Lehmann's bounds on two ¹A₁ levels of two electrons on charges 1, 1/2, 1/2, 1/2 and 1/2 (trigonal bipyramid, R = 3 bohr)

Two electrons move in the continuum around fixed point charges: X(1) and X(2) are the poles of a trigonal bipyramid with every edge R, and X(3), X(4) and X(5) go round its equator, where R = 3. In atomic units Ĥ = h₁ + h₂ + 1/r₁₂, with h = −∇²/2 − 1/r_X(1) − (1/2)/r_X(2) − (1/2)/r_X(3) − (1/2)/r_X(4) − (1/2)/r_X(5). Energies omit the Coulomb energy among the centres, 6·(1/4)/3 + 3·(1/2)/3 + (1/2)/4.899 ≈ 1.102. The point group is C3v, with X(1) at (0, 0, 2.04), X(2) at (0, 0, −2.86) and X(3) at (1.73, 0, −0.41) and the others placed by symmetry. In the sector ¹A₁ (totally symmetric), the levels are E₀ ≤ E₁ ≤ …, with each multiplet counted once. Enclose the lowest few together.

Energy bounds are rounded outwards (lower ones and ρ down, upper ones up), and certified gaps are rounded up. The height above E₀ and its percentage come from the printed bounds.

The states of h below −0.214 are counted by the eigenvalues above 1 of its Birman–Schwinger kernel. Expanding that in 1425 Sturmians, with a bound on the rest, shows that eigenvalue number 30 is at most 0.968, so there are only 29: 10×a₁ + 9×e + a₂. Gaussian orbitals |i⟩ approximate those, and 4×a₁ + 2×e more allow for correlation. Bounds on their residuals prove h ≥ Σ eᵢ|i⟩⟨i| − 0.214(1 − P), where P projects on all 37. These are the main ones used below, with their radius about the centre of charge, their mean inverse distance from each kind of centre (which shows where they sit) and their e:

orbital | √⟨r²⟩ | ⟨1/r_X(1)⟩ | ⟨1/r_X(2)⟩ | ⟨1/r_X(3)⟩ | e
1a₁ | 2.18 | 0.81 | 0.27 | 0.42 | −1.1649
2a₁ | 2.63 | 0.57 | 0.44 | 0.41 | −0.9027
3a₁ | 3.59 | 0.34 | 0.56 | 0.33 | −0.5989
4a₁ | 4.5 | 0.31 | 0.21 | 0.26 | −0.5112
5a₁ | 5.6 | 0.26 | 0.22 | 0.21 | −0.4082

Without repulsion a configuration has its bare energy, the sum of its e. A state with an electron outside P is only known to lie above −1.1649 − 0.214 = −1.3789, a ceiling on every bound from these orbitals. Bazley's projection restores part of the repulsion: by Cauchy–Schwarz, 1/r₁₂ is at least the operator that is (Q r₁₂ Q)⁻¹ on a set Q of configurations and 0 elsewhere, so that replacement lowers every level.

Alone in Q, a configuration is lifted by 1/⟨r₁₂⟩, which is less than its true ⟨1/r₁₂⟩, while the others stay at their bare energies. The lowest few are:

sector | configuration | bare | ⟨r₁₂⟩ | bare + 1/⟨r₁₂⟩ | ⟨1/r₁₂⟩
¹A₁ | (1a₁)² | −1.1649 − 1.1649 = −2.3298 | 2.470 | −1.92 | 0.538
¹A₁ | 1a₁ 2a₁ | −1.1649 − 0.9027 = −2.0676 | 2.665 | −1.69 | 0.527
¹A₁ | (2a₁)² | −0.9027 − 0.9027 = −1.8054 | 3.363 | −1.51 | 0.408
¹A₁ | 1a₁ 3a₁ | −1.1649 − 0.5989 = −1.7638 | 4.120 | −1.52 | 0.345
¹A₁ | 1a₁ 4a₁ | −1.1649 − 0.5112 = −1.6761 | 4.430 | −1.45 | 0.305
¹A₁ | 1a₁ 5a₁ | −1.1649 − 0.4082 = −1.5731 | 5.480 | −1.39 | 0.243
¹A₁ | 2a₁ 3a₁ | −0.9027 − 0.5989 = −1.5016 | 3.360 | −1.20 | 0.412

That projection supplies a ρ ≤ Eₙ. Take the lowest n Ritz functions ψ of K correlated Gaussians, with upper bounds λ and residuals r = (Ĥ − λ)ψ. If their matrix of (Ĥ − x)(Ĥ − ρ) has k negative eigenvalues, then at least k levels lie between x and ρ, so Eₙ₋ₖ > x. That is Lehmann's bound. Even with half its kinetic energy, h is certified to stay above −1.77. So with T the electrons' kinetic energy and any s > 0, Ĥ + c ≥ (T + s)/2 for c = 3.54 + s/2. Dividing the product by Ĥ + c gives a weighted bound, in which (ρ + c)μ takes the place of ‖r‖² when x is near λ, for a certified μ ≥ 2⟨r|(T + s)⁻¹|r⟩. For comparison, "one by one" estimates the gap from applying that to single functions from the top down, each taking as its ρ the better of the result for the level above and Bazley's bound on it.

¹A₁ has 14·15/2 (a₁⊗a₁) + 11·12/2 (e⊗e) + 1·2/2 (a₂⊗a₂) = 172 configurations. With Q made from the lowest orbitals:

orbitals | size of Q | E₀ ≥ | E₁ ≥ | E₂ ≥
1 | 1 | −2.0676 | −1.9250 | −1.8054
2 | 3 | −1.9286 | −1.7638 | −1.6761
4 | 4 | −1.9238 | −1.7638 | −1.6761
5 | 7 | −1.9218 | −1.6761 | −1.6651
8 | 13 | −1.9165 | −1.6608 | −1.5731
13 | 25 | −1.9150 | −1.6577 | −1.5180
18 | 51 | −1.9134 | −1.6566 | −1.5156
29 | 101 | −1.9127 | −1.6550 | −1.5146
32 | 137 | −1.9087 | −1.6524 | −1.5111
37 | 172 | −1.9061 | −1.6454 | −1.5083

Take n = 2, ρ = −1.509, s = 1 and c = 4.04. In brackets is each Ritz value's gap to its weighted lower bound, with both rounded outwards:

K | λ₀ | λ₁ | seconds
4 | −1.859 (0.841) | −1.589 (0.657) | 0.3
8 | −1.882 (0.464) | −1.610 (0.406) | 0.8
16 | −1.893 (0.051) | −1.627 (0.201) | 1.6
32 | −1.8962 (0.0126) | −1.632 (0.058) | 4.9
64 | −1.8969 (0.0025) | −1.6332 (0.0099) | 17
128 | −1.89708 (0.00036) | −1.6333 (0.0017) | 64

At K = 128, the certified gaps compare with the estimates from the matrix's diagonal alone:

level | ‖r‖²/(ρ − λ) | unweighted gap | μ(ρ + c)/(ρ − λ) | weighted gap | one by one
E₀ | 0.0182/0.38808 ≈ 0.047 | 0.048 | 5.34×10⁻⁵·2.531/0.38808 ≈ 0.00035 | 0.00036 | 0.00049
E₁ | 0.0249/0.1243 ≈ 0.20 | 0.20 | 7.56×10⁻⁵·2.531/0.1243 ≈ 0.0015 | 0.0017 | 0.0015

level | leading configurations (uncertified) | best enclosure | height above E₀
E₀ | (1a₁)² 82%, 1a₁ 2a₁ 9% | [−1.89744, −1.89708] | —
E₁ | 1a₁ 2a₁ 62%, 1a₁ 3a₁ 19% | [−1.6350, −1.6333] | [0.26208, 0.26414] (±0.39%)